Stability against breakup of d π⁺ μ⁻ μ⁻

Four point charges move in continuous three-dimensional space, with H = Σ pᵢ²/2mᵢ + Σᵢ<ⱼ qᵢqⱼ/rᵢⱼ and ħ = 1. Particles 1 to 4 are d, π⁺, μ⁻, μ⁻, with charges +1, +1, −1, −1 and masses 17.75, 1.321, 1, 1 in muon masses, so that energies are in muonic hartree. Only Coulomb forces act, and nothing decays. E is the bottom of the spectrum, at zero total momentum, with identical particles symmetric in space. Labels such as 13 name groups of particles. Is there a bound state, and by how much?

All bounds are rounded outwards (lower ones down, upper ones up), with T and the required −V rounded up. Percentages come from the printed numbers and, except the first trial function's, are rounded down.

By the HVZ theorem the continuum starts at the lowest breakup into two fragments. A trial energy proves binding only against lower bounds on those. A fragment with no attraction counts as 0, and a pair with attraction −g/r and ν = 1/mᵢ + 1/mⱼ has −g²/(2ν). Triples are bounded below by a verified local energy (Barta) or by their pairs. Upper bounds come from Gaussians or from their own breakups. Rounded outwards:
13 (d μ⁻), 14: g = 1, ν = 1/17.75 + 1, energy [−0.47334, −0.47333]
23 (π⁺ μ⁻), 24: g = 1, ν = 1/1.321 + 1, energy [−0.28458, −0.28457]
123 (d π⁺ μ⁻), 124: [−0.47412, −0.47333], not shown to be below its pair 13
134 (d μ⁻ μ⁻): [−0.50065, −0.49809], at least 5.2% below its pair 13
234 (π⁺ μ⁻ μ⁻): [−0.29951, −0.29769], at least 4.6% below its pair 23

The breakups, up to symmetry, are:
fragments | their charges | energy
13 + 24 | 0, 0 | [−0.75792, −0.75790]
134 + 2 | −1, +1 | [−0.50065, −0.49809]
123 + 4 | +1, −1 | [−0.47412, −0.47333]
234 + 1 | −1, +1 | [−0.29951, −0.29769]
12 + 34 | +2, −2 | 0
The lowest is 13 + 24.

A first trial function is exp(−Σ aᵢⱼrᵢⱼ²), with a₁₃ = a₁₄ = 0.11, a₂₃ = a₂₄ = 0.037 and the rest zero. Its kinetic energy is (3/2)Σaν ≈ (3/2)(2 × 0.11 × 1.056 + 2 × 0.037 × 1.757) ≈ 0.544. Each ⟨1/r⟩ is √(8/(πΩ)), where Ω is the pair's resistance in a network of conductances aᵢⱼ: Ω₁₂ = 18.06, Ω₁₃ = Ω₁₄ = 7.947, Ω₂₃ = Ω₂₄ = 16.91, Ω₃₄ = 13.61. The potential energy is 0.3755 − 2 × 0.5661 − 2 × 0.3881 + 0.4326 ≈ −1.100. The total, about −0.556, is 27% short of −0.75792.

Sums of such Gaussians, symmetrized and with every aᵢⱼ locally optimized as a random search adds terms, under a growing cap on their widths, give in ball arithmetic the upper bounds U. Margins are relative, and rounded down.
Gaussians | U | margin below −0.75792 | seconds
1 | −0.653 | −13.9% | 0.02
3 | −0.747 | −1.45% | 0.07
8 | −0.781 | 3.04% | 0.3
20 | −0.79311 | 4.64% | 0.9
60 | −0.79537 | 4.94% | 2.6
200 | −0.79556 | 4.96% | 13

U first passes −0.75792 with eight Gaussians. The system is bound, by at least 0.0376. A separate splitting of H into triples gives E ≥ −0.9196, so the binding energy is at most 0.162.

In the last trial state (⟨1/r⟩ is rounded so as to raise the energy, and ⟨r⟩ is uncertified):
pairs | qᵢqⱼ | ⟨1/r⟩ | ⟨r⟩ | ⟨r⟩ of the pair alone
12 | +1 | 0.36263 | 3.48 | –
13, 14 | −1 | 0.69574 | 2.40 | 1.58
23, 24 | −1 | 0.46314 | 3.20 | 2.64
34 | +1 | 0.36403 | 3.63 | –
Its potential energy is thus V ≤ −1.5911, and its kinetic energy is found to be T ≤ 0.52974/m₁ + 0.17968/m₂ + 0.31486/m₃ + 0.31486/m₄. For other masses the same state, best dilated, gives E ≤ −V²/(4T). That proves binding if it's below each breakup whose fragments don't have opposite charges, since a 1/r tail binds any that do. For example:
change | T | E ≤ | those breakups ≥ | verdict
m₁ × 0.8 | 0.80305 | −0.7881 | −0.7517 (13 + 24) | bound
m₁ × 1.25 | 0.78962 | −0.8015 | −0.7631 (13 + 24) | bound
m₂ × 0.8 | 0.82959 | −0.7629 | −0.7303 (13 + 24) | bound
m₂ × 1.25 | 0.76838 | −0.8236 | −0.7848 (13 + 24) | bound
m₃ × 0.8 | 0.87430 | −0.7238 | −0.7225 (14 + 23) | bound
m₃ × 1.25 | 0.73262 | −0.8638 | −0.8685 (13 + 24) | undecided
m₃ and m₄ × 0.8 | 0.95302 | −0.6640 | −0.6319 (13 + 24) | bound
m₃ and m₄ × 1.25 | 0.66964 | −0.9451 | −0.9051 (13 + 24) | bound
At the original masses it's enough that −V ≥ 1.5531 > √(4 × 0.79559 × 0.75792). The repulsions add up to at most 0.7267 and can only raise thresholds, so they could all be 5.2% stronger.

Suppose that only one level of the trial state's symmetry lay below ρ = −0.75792, which isn't proved. With the state's variance of 0.0134 and ρ − U ≥ 0.0376, Temple's inequality would give E ≥ −0.7955646 − 0.0134/0.0376 ≥ −1.152, no better than −0.9196. A further calculation, which weights the residual by the inverse kinetic energy (Lehmann and Goerisch), would give −0.795919. Without the hypothesis, this shows only that some level lies between that value and ρ.